A Delsarte–Yudin test of the axes through the tensor product of simplices with 4 and 7 vertices as a ground state of 1/r on ℝP¹⁷

N = 28 undirected axes in ℝ¹⁸ act as classical particles. Two at an angle θ have the distance r = sin θ. The energy E sums 1/r over all 378 pairs, and E₀ is its minimum. The candidate is the axes through the tensor products of unit vectors to the vertices of regular simplices of 4 and 7 points.

Bounds are rounded outwards (lower ones down, upper ones up). Unlike other decimals, differences from a bound (also as percentages) use its printed value.

Inner products multiply. Changing a factor contributes −1/3 and −1/6 respectively, in 3 and 6 ways. For axes these inner products are squared.

With t = cos²θ, a pair has f(t) = 1/(1 − t)^(1/2). The zonal polynomials of ℝP¹⁷ are P₁ = (18t − 1)/17, P₂ = (440t² − 120t + 3)/323, P₃ = (4576t³ − 2640t² + 330t − 5)/2261, P₄ = (24960t⁴ − 23296t³ + 6240t² − 480t + 5)/7429, P₅ = (226304t⁵ − 299520t⁴ + 131040t³ − 21840t² + 1170t − 9)/37145, … Decimals are calculated from unrounded values, and then rounded.
t | partners n | f | P₁ | P₂ | P₃ | P₄ | P₅
1/324 | 18 | 1.0015468 | −1/18 | 107/13122 | −6592/3720087 | 0.00048153 | −0.00015058
1/36 | 6 | 1.0141851 | −1/34 | 1/52326 | 232/235467 | −0.00053883 | 0.00024989
1/9 | 3 | 1.0606602 | 1/17 | −397/26163 | 3901/1648269 | 71/955719 | −0.00028794
So E/N = ½ Σ n f = 13.647467. The candidate's structure factors S_k = 1 + Σ n P_k are S₁ = 0, S₂ = 259336/235467, S₃ = 0.98112, S₄ = 1.0057, S₅ = 0.99793, so it's a 1-design. Any configuration's S_k are sums of squares, and for h = Σ c_k P_k,
2E/N = 28c₀ − h(1) + Σ n (f − h) + Σ_(k≥1) c_k S_k.
A bound needs h ≤ f and c₁, c₂, … ≥ 0.

Interpolating f at its own 1/324, 1/324, 1/36, 1/36, 1/9, 1/9 gives Newton coefficients 1.0015468, 0.50232378, 0.3858821, 0.33006367, 0.32150386, 0.32326846, and h = 1.0317037 + 0.60541819 P₁ + 0.49823154 P₂ + 0.38187226 P₃ + 0.20640644 P₄ + 0.053060516 P₅. It proves E₀/N ≥ 13.0555, and misses the candidate by (c₂S₂ + c₃S₃ + c₄S₄ + c₅S₅)/2 ≈ 0.592.

With S₁ = 0 the 27 partners have the mean t = 5/243, so Jensen's inequality suggests a tangent nearby. At t = 1/49, f = 1.010363 and f′ = 0.5157061, so the tangent is h = 1.0284887 + 0.48705576 P₁. The slack f − h = (t − 1/49)² f⁽²⁾(ξ)/2 is nonnegative, like every derivative of f. Hence E₀/N ≥ (28c₀ − h(1))/2 ≈ (28 × 1.0284887 − 1.5155445)/2, and
13.64106 ≤ E₀/N ≤ 13.64747.

These bounds differ by 0.00641, which is 2.3% of the 0.281 saved over random positions. Of the slack, 16.4% comes from t = 1/324, 1.0% from t = 1/36 and 82.6% from t = 1/9. The candidate is not a ground state: numerical descent reaches a verified E/N ≤ 13.64126, which is below the candidate's E/N by 0.00621, or 97% of the gap. So 13.64106 ≤ E₀/N ≤ 13.64126.